Gap of a valence-bond solid of spins 5/2, 2 and 7/2

An infinite chain repeats the sites A, B, C, of spins 5/2, 2, 7/2. H = Σhᵢ has 4P(9/2) on AB, P(7/2) + P(9/2) + P(11/2) on BC and 3P(3) + 3P(4) + 3P(5) + 3P(6) on CA, where P(J) projects two neighbours on total spin J. Bound the bulk gap Δ.

All bounds are rounded outwards (lower ones down, upper ones up). The percentage width comes from the printed bounds, as does the percentage after “at least”, which is rounded down.

The ground state Ω has n = 1, 3, 4 spin-½ singlets on AB, BC, CA, which caps J at 7/2, 5/2, 2, and is unique by the AKLT argument. With x = Sᵢ·Sᵢ₊₁:
AB: J = 1/2, 3/2, 5/2, 7/2, 9/2 has x = −7, −11/2, −3, 1/2, 5, so h = (x + 7)(2x + 11)(x + 3)(2x − 1)/4536
BC: J = 3/2, 5/2, 7/2, 9/2, 11/2 has x = −9, −13/2, −3, 3/2, 7, so h = (x + 9)(2x + 13)(2x² − 21x + 63)/6048
CA: J = 1, 2, 3, 4, 5, 6 has x = −45/4, −37/4, −25/4, −9/4, 11/4, 35/4, so h = −(4x + 45)(4x + 37)(128x³ − 1424x² + 3488x − 12285)/9676800

Upper bounds. The single mode ΣuᵢSᵢᶻΩ is orthogonal to Ω. Sᵢᶻ raises a bond's total spin J by at most 1, so the bond costs K|uᵢ − uᵢ₊₁|², with K the product of the top J's probability, the mean squared matrix element and the first penalty. Correlations are ⟨SᵢᶻSⱼᶻ⟩ = (Sᵢ+1)(Sⱼ+1)/3 times −n/(n+2) for each bond between.
bond | J: probability | squared element | K | −n/(n+2)
AB | 1/2: 4/25, 3/2: 7/25, 5/2: 8/25, 7/2: 6/25 | 7/2 → 9/2: 25/54 | 4/9 | −1/3
BC | 3/2: 16/25, 5/2: 9/25 | 5/2 → 7/2: 25/21 | 3/7 | −3/5
CA | 1: 5/8, 2: 3/8 | 2 → 3: 16/9 | 2 | −2/3
For uᵢ = (−1)ⁱ a cell has energy 724/63 and squared norm 512/13, so Δ ≤ 2353/8064. Multiplying uᵢ by 2, −5, −4 on A, B, C changes these to 327/7 and 3049/13, so Δ ≤ 0.200. Optimizing a plane wave that alters Ω's matrix-product tensors on 1, 2 sites (27, 136 parameters, 0.1 s) gives Δ ≤ 0.200, 0.167 at a phase per cell of π. On 1 site, waves with Sᶻ = 0, 1, 2 give 0.200, 0.200, 0.694.

On three sites the penalized spins of the two bonds overlap by 6j symbols. The lowest sectors of h₁ + h₂ with several states in which both bonds can be penalized:
sites | total spin | bond spins | overlaps | least nonzero level
ABC | 2 | 9/2 × 7/2,9/2 | [[√110/42,1/21]] | (E − 1)(147E² − 735E + 550) = 0, E = 0.9162
ABC | 3 | 9/2 × 7/2,9/2,11/2 | [[2√22/21,10√11/231,√77/462]] | (E − 1)²(441E² − 2205E + 1375) = 0, E = 0.7302
ABC | 4 | 9/2 × 7/2,9/2,11/2 | [[2√390/63,10√429/693,√165/198]] | (E − 1)²(1323E² − 6615E + 2717) = 0, E = 0.4515
ABC | 5 | 9/2 × 7/2,9/2,11/2 | [[√910/42,5√11/33,√110/66]] | (E − 1)²(63E² − 315E + 52) = 0, E = 0.1709
BCA | 1 | 7/2 × 3 | [[2√21/21]] | 7E² − 28E + 17 = 0, E = (14 − √77)/7
BCA | 2 | 7/2,9/2 × 3,4 | [[√210/21,√66/21], [√231/42,√15/42]] | 686E⁴ − 5488E³ + 13517E² − 10164E + 1485 = 0, E = 0.1909
BCA | 3 | 7/2,9/2,11/2 × 3,4,5 | [[√7/14,11√165/210,√110/35], [5√14/28,89√330/4620,4√55/385], [√2/6,√(3/770),1/√13860]] | (E − 4)(19208E⁴ − 153664E³ + 410326E² − 411992E + 136125) = 0, E = 0.7203
BCA | 4 | 7/2,9/2,11/2 × 3,4,5,6 | [[−11√1155/630,47√33/770,31√42/315,2√2145/495], [17√42/252,183√30/1540,29√1155/3465,√78/198], [√2730/90,3√78/110,√3003/990,√30/990]] | (E − 3)(E − 4)²(1764E² − 7056E + 5225) = 0, E = (84 − √1831)/42
CAB | 1 | 3 × 9/2 | [[√6/18]] | 9E² − 63E + 106 = 0, E = (21 − √17)/6
CAB | 2 | 3,4 × 9/2 | [[√231/42], [√15/42]] | (E − 3)(49E² − 343E + 506) = 0, E = (49 − √377)/14
CAB | 3 | 3,4,5 × 9/2 | [[√154/21], [√30/21], [√5/42]] | (E − 3)²(49E² − 343E + 341) = 0, E = (49 − √1037)/14
CAB | 4 | 3,4,5,6 × 9/2 | [[√2002/63], [√1430/77], [√455/126], [√22/198]] | (E − 3)³(1323E² − 9261E + 3575) = 0, E = 0.4100
Over all sectors, listed or not, the nonzero levels are at least 0.1709 on ABC; 0.1909 on BCA; 0.41 on CAB. As H² ≥ Σ(hᵢ + hᵢ₊₁)² − Σhᵢ², and h² is at most its largest weight times h, H² ≥ γH holds with γ, set by AB, equal to 0.41 + 0.1709 − 4, which is not positive.

Lower bounds. Let εₘ be the least nonzero level of m consecutive terms with open ends. Terms more than 1 apart commute, so their products are ≥ 0, and ‖h‖ ≤ 4. Squaring the block and adding its translates, as Knabe did, then gives Δ ≥ (mεₘ − 4)/(m − 1), which no length below makes positive. More flexibly, a semidefinite program makes Σᵢⱼhᵢhⱼ/(m − |i − j|) − γΣhᵢ/m + Y⊗1 − 1⊗Y ≥ 0 on the block, where Y acts on the excited states of m − 1 terms, within each total spin. Over all translates Y cancels and only distant products are missing, so H² ≥ γH and Δ ≥ γ.
m | largest matrix | εₘ ≥ | its total spin and sites | unknowns in Y | γ | seconds
2 | 5 | 0.1709 | 5, ABC | 8 | fails (≈ −1.6) | 0.09
3 | 27 | 0.1521 | 5/2, ABCA | 166 | fails (≈ −0.11) | 0.6
4 | 140 | 0.1715 | 9/2, ABCAB | 4401 | 0.123 | 28

What mattered at m = 4. Each version of that inequality is limited by a worst block state (uncertified), whose products at distance 0, 1, … add up to about the best γ, in units of its energy. With Y = 0 it has 4, 39, 39, 18% of its energy on successive terms, whereas Y forces equal shares, on average over where the block starts.
version | % of its energy in the leading parts of h | products by distance | γ
Y = 0 | BC(7/2): 34, CA(3): 31, AB(9/2): 23, CA(4): 7, the rest: 5 | 2.452, −3.175, 0.363, 0.003 | none
no products beyond distance 1 | BC(7/2): 35, AB(9/2): 26, CA(3): 24, CA(4): 8, the rest: 7 | 2.426, −2.799 | none
full | BC(7/2): 58, CA(3): 20, AB(9/2): 15, BC(9/2): 3, the rest: 4 | 1.912, −2.029, 0.230, 0.010 | 0.123

So 0.123 ≤ Δ ≤ 0.167, a width of 26% of the upper bound. The bound from the best explicit u above is too high by at least 19%.